Ge–H stretches of digermane with 2 quanta

In digermane (SMILES [GeH3][GeH3]), take 3 Ge–H bonds that share their Ge atom, namely those of one GeH₃ group, and no other motion. With Δrᵢ a bond's extension and Morse parameters a = 1.45 Å⁻¹, let xᵢ = aᵢΔrᵢ ∈ ℝ, pᵢ = −i∂/∂xᵢ and yᵢ = 1 − exp(−xᵢ). Masses, angles and B3LYP/def2-SVP force constants, rounded, give in cm⁻¹

H = 35.6(p₁² + p₂² + p₃²) − 0.3(p₁p₂ + p₁p₃ + p₂p₃) + 31700(y₁² + y₂² + y₃²) + 70(y₁y₂ + y₁y₃ + y₂y₃).

With eigenvalues E₀ ≤ E₁ ≤ … counted by multiplicity, enclose the cluster E₄ to E₉, in which the bonds share 2 quanta. All claims are about this model, not about experiment.

Bounds, including derived ones and the highest Ritz value, are rounded outwards (lower ones down, upper ones up), and the fraction paid for each cross term is rounded up. Percentages come from the printed numbers.

Uncoupled, the Morse levels are 2124.636(v + ½) − 35.6(v + ½)². In products of those states the cluster's diagonal energies are 7196.1 for |200⟩, |020⟩, |002⟩; 7267.4 for |110⟩, |101⟩, |011⟩. Moving one quantum gives elements such as ⟨200|H|110⟩ = −4.3 and ⟨110|H|101⟩ = −3.1; for harmonic bonds 1 and 2 with a single quantum it would be −0.15·29.84 + 35/29.84 = −3.3, where 29.84 is √(31700/35.6). The eigenvalues of this block are the usual local-mode estimate, and are not bounds.

To count levels, pay for each cross term out of its two squares (2|ab| ≤ a² + b²). That leaves 0.99 of the pᵢ² terms and 0.996 of the yᵢ² terms, so H is at least a sum of Morse oscillators with levels 2109.754(v + ½) − 35.244(v + ½)². It gives E₄ ≥ 7146.2, which is 48.6 too low. But it has just 10 states with at most 2 quanta, and the lowest of the others, |003⟩, proves E₁₀ ≥ 9044.5.

That is 1774 above the highest Ritz value in those 10 products, 7270.81, so Temple's inequality, with that Ritz vector's variance, gives E₉ ≥ 7270.71. For the other levels it would divide by spacings inside the cluster. Lehmann's method needs only the outer gap: if (H − λ)(H − 9044.5) is negative on a j-dimensional space, then E_(10−j) > λ. The table gives the distance between Lehmann's and Ritz's bounds before rounding (but with their floating-point margins), for three levels and for the widest in the cluster, which is also given relative to the cluster's spread of 76.0.

quanta in the basis | functions | E₀ | E₄ | E₉ | widest | widest/spread | time
≤ 2 | 10 | 0.0011 | 0.12 | 0.098 | 0.19 | 0.25% | 70 ms
≤ 4 | 35 | 5.4×10⁻⁶ | 0.014 | 0.0093 | 0.016 | 0.021% | 100 ms
≤ 6 | 84 | 1.2×10⁻⁷ | 0.00014 | 8.4×10⁻⁵ | 0.00014 | 0.00018% | 200 ms
≤ 8 | 165 | 8.0×10⁻⁸ | 2.2×10⁻⁶ | 1.2×10⁻⁶ | 2.2×10⁻⁶ | 2.9×10⁻⁶% | 400 ms

The best enclosures are 3160.29142 ≤ E₀ ≤ 3160.29143 and the following. The last column is the Ritz state's weight on products with all quanta in one bond, uncertified.

level | enclosure | block's eigenvalue | which is | weight
E₄ | [7194.75314, 7194.75316] | 7194.8088 | too high | 0.98
E₅, E₆ | [7195.94625, 7195.94626] | 7195.9984 | too high | 1.00
E₇ | [7262.21108, 7262.21109] | 7262.2732 | too high | 0.02
E₈, E₉ | [7270.76697, 7270.76699] | 7270.8097 | too high | 0.003

The same calculation encloses the lower clusters. The lowest 3 levels of a cluster span [9.4343, 9.4344] with 1 quantum and [1.1930, 1.1932] with 2. So for these Ge–H bonds the span provably shrinks from 1 to 2 quanta.

Gaps and ratios use the printed bounds unless stated. Intermediate decimals and uncertified values are each rounded from full precision.